The best order of 6 unequal inverse-square repellers on a ring

6 classical particles move on a circle of radius 1: 2 of kind A (charge q = 2), 1 of kind B (charge q = 3), 1 of kind C (charge q = 6) and 2 of kind D (charge q = 9). A pair at chord distance r adds qq′/r². Find the order in the ground state, and enclose its energy E₀.

Bounds, including the cost of other orders, are rounded outwards (lower ones down, upper ones up), and the closest rival's energy down and its slack up. Percentages come from the printed bounds.

Clusters first. Each pair is best off diametrically opposite, which gives AA 1 × 1, AB 2 × 1.5, AC 2 × 3, AD 4 × 4.5, BC 1 × 4.5, BD 2 × 6.75, CD 2 × 13.5, DD 1 × 20.25. So E₀ ≥ 93.25. The sum of a triple's three such pair energies has the minimum (certified as below) AAB 5.303 (×1), AAC 9.000 (×1), AAD 12.541 (×2), ABC 11.638 (×2), ABD 16.113 (×4), ACD 26.268 (×4), ADD 36.000 (×2), BCD 31.919 (×2), BDD 43.013 (×1), CDD 62.606 (×1). Each pair lies in 4 triples, and dividing the total by 4 gives E₀ ≥ 118.41. The 15 clusters of 4, divided by 6, give 142.75. The 6 clusters of 5, divided by 4, give 167.65.

In a fixed cyclic order a pair's angle θ stays between 0 and 2π, and with r = 2 sin(θ/2) its energy has a second derivative of at least (1/8)qq′. Under shifts δ with Σqδ = 0, the pairs' Taylor terms ½ × (1/8)qq′(δ − δ′)² add up to (31/16)Σqδ², as Σq = 31. So trial angles with net torques G (per radian) bound their whole order by E ≥ E_trial − Σ (4/31)G²/q. Take ACBDAD at 0, 53.1, 111.5, 177.6, 238.7, 299.8 degrees. For each later particle, a row gives the distance, the pair energy and the torque on that particle, each calculated from the angles.
A₁ | 0.894, 15.015775, 30.051 | 1.653, 2.195388, 1.495 | 2, 4.501974, 0.094 | 1.743, 1.316206, −0.74 | 1.003, 17.891718, −30.865
C₂ | 0.976, 18.907003, 33.83 | 1.77, 17.236908, 9.069 | 1.998, 3.007176, −0.147 | 1.671, 19.347273, −12.733
B₃ | 1.091, 22.694476, 34.88 | 1.791, 1.869626, 0.928 | 1.995, 6.785537, −0.492
D₄ | 1.017, 17.417637, 29.51 | 1.751, 26.420919, 14.585
A₅ | 1.017, 17.417637, 29.51
particle | G | slack
A₁ | −0.035 | 7.9×10⁻⁵
C₂ | 0.032 | 2.2×10⁻⁵
B₃ | 0.009 | 3.5×10⁻⁶
D₄ | −0.052 | 3.9×10⁻⁵
A₅ | 0.041 | 0.00011
D₆ | 0.005 | 3.6×10⁻⁷
The rows' pair energies sum to 40.921061 + 58.49836 + 31.349639 + 43.838556 + 17.417637. The minimum for ACBDAD is therefore in [192.02499, 192.02526].

trial for ACBDAD | lower | upper | gap/E₀
equal spacing | 172 | 194 | 11%
equilibrium rounded to 5° | 181 | 193 | 6.2%
equilibrium rounded to 1° | 191.91 | 192.04 | 0.068%
equilibrium rounded to 0.1° | 192.02499 | 192.02526 | 0.00014%
Measured from the final upper bound, the cluster bounds leave 51%, 38%, 26% and 13%.

The closest rival, ACADBD, taken at 0, 53, 106, 166, 233, 300, has the torques 0.146, 0, −0.146, 0.967, 0, −0.967, so it can't go below its energy less its slack, 192.1285 − 0.0296 = 192.0989. Certifying all 16 orders (up to rotation and reflection) at their equilibria, in interval arithmetic, took 0.03 s.
rank | order | spacings, each to the nearest degree | E, at least
1 | ACBDAD | 53, 58, 66, 61, 61, 60 | 192.02524
2 | ACADBD | 53, 53, 60, 67, 67, 60 | 192.1243
3 | ABDACD | 43, 65, 60, 53, 79, 59 | 192.985
4 | ABDCAD | 43, 65, 79, 53, 60, 59 | 192.996
5 | ABCDAD | 43, 58, 79, 61, 61, 59 | 193.12
6 | AADBCD | 38, 59, 66, 59, 79, 59 | 193.22
7 | ABDADC | 42, 65, 61, 61, 79, 52 | 193.29
8 | AACDBD | 38, 52, 78, 67, 67, 59 | 193.64
9 | ABCADD | 43, 57, 53, 60, 88, 59 | 194.04
10 | ABDDAC | 42, 65, 88, 60, 53, 51 | 194.25
11 | AACBDD | 38, 51, 58, 66, 88, 59 | 194.50
12 | ABADCD | 42, 42, 59, 79, 79, 59 | 194.52
13 | AABDCD | 37, 42, 65, 79, 79, 58 | 195.04
14 | ABACDD | 42, 41, 51, 78, 88, 59 | 195.69
15 | AABCDD | 37, 41, 57, 79, 88, 58 | 196.04
16 | AABDDC | 37, 41, 64, 88, 78, 51 | 196.29
The first equilibrium's energy is at most 192.02525. So 192.02524 ≤ E₀ ≤ 192.02525, and the ground state is ACBDAD. Any inequivalent order costs at least 0.099 more, about 0.052% of E₀.